2 particles with the Yukawa repulsion exp(−2r)/r in a periodic 3D cell

2 identical classical particles lie in a periodic cell of volume 2, which is a cube. They and their images interact by v(r) = exp(−2r)/r. Enclose e₀, the least value of the energy per particle e.

Bounds, including those on the frustration, are rounded outwards (lower ones down, upper ones up). Gaps come from the printed bounds.

The edges are 1.26, 1.26, 1.26, and the wave exp(2πik·x) with indices (n₁ n₂ n₃) has k² = q/1.587, where q = n₁² + n₂² + n₃². Take Ewald's split v = s + w with s = ∫ exp(−τr²) exp(−1/τ) dτ/√(πτ) over τ > π, and let a hat denote the Fourier transform. Then e = b + ½ Σ s(r) + ½ Σ m ŵ(k). The first sum is over a particle's partners and images, averaged over particles, and the second over k ≠ 0, with m = |Σ exp(2πik·x)|²/4. The constant is b = [ŵ(0) − w(0)]/2 = 0.8401218029. Both sums are nonnegative, and a particle's own images give 0.00290, so e₀ ≥ 0.8430.

A Bravais lattice fits if its reciprocal basis has integer indices with determinant ±2. The best found are:
basis | q | first three r (partners) | ½ Σ s | ½ Σ m ŵ | e, at most
(1 0 1) (0 1 1) (0 1 −1) | 2, 2, 2 | 1.091 (8), 1.26 (6), 1.782 (12) | 0.0204773620 | 0.0195920112 | 0.880191177
(1 0 0) (0 1 1) (0 1 −1) | 1, 2, 2 | 0.891 (4), 1.26 (6), 1.543 (8) | 0.0479 | 0.0516 | 0.9397
(1 0 0) (0 1 0) (0 0 2) | 1, 1, 4 | 0.63 (2), 1.26 (6), 1.409 (8) | 0.1505 | 0.0941 | 1.085
None of 303 numerical descents beats the first.

Following Delsarte and Yudin, move a function g(x) = Σ g_k cos(2πk·x)/2 from the first sum to the second. Both stay nonnegative if g lies below s summed over images and g_k ≥ −ŵ(k), and the bound rises by [g₀ − g(0)]/2. Linear programs find g, and Taylor bounds on boxes prove the inequality. Gaps are relative to the 0.0401 between b and the upper bound. Unused waves have g_k = 0, so their ½ Σ m ŵ is dropped, which is listed for the best trial on the same scale. The relaxed (dual) optimum can give an unused wave an impossible m ≤ −0.002, and the first with k² < 5.5 is named.
q up to | waves | lower bound | gap | dropped | violated | seconds
1 | 6 | 0.8605 | 49% | 49% | – | 0.1
3 | 26 | 0.880089 | 0.25% | 0.25% | – | 0.09 (second of two passes)
5 | 56 | 0.88018613 | 0.013% | under 0.1% | – | 0.1 (second of two passes)
6 | 80 | 0.880191122 | 0.00014% | under 0.1% | – | 0.1 (second of two passes)
So 0.880191122 ≤ e₀ ≤ 0.880191177. The smallest gaps also reflect the solver's tolerance, which tightens from row to row.

The waves of the best certificate, with m averaged over those related by symmetry (uncertified; 0 means zero within the solvers' tolerance):
indices | number | q | k | ŵ | ŵ + g_k | m, relaxed | m, trial
(1 0 0) | 6 | 1 | 0.794 | 0.0438 | 0.00051 | 0 | 0
(1 1 0) | 12 | 2 | 1.122 | 0.00325 | 0 | 1 | 1
(1 1 1) | 8 | 3 | 1.375 | 0.000307 | 0.00023 | 0 | 0
(2 0 0) | 6 | 4 | 1.587 | 3.22×10⁻⁵ | 0 | 1 | 1
(2 1 0) | 24 | 5 | 1.775 | 3.59×10⁻⁶ | 7.4×10⁻⁵ | 0 | 0
(2 1 1) | 24 | 6 | 1.944 | 4.16×10⁻⁷ | 0 | 1 | 1

The infinite fcc crystal has e = 0.880169541. This cell provably frustrates it, by between 2.15×10⁻⁵ and 2.17×10⁻⁵ per particle.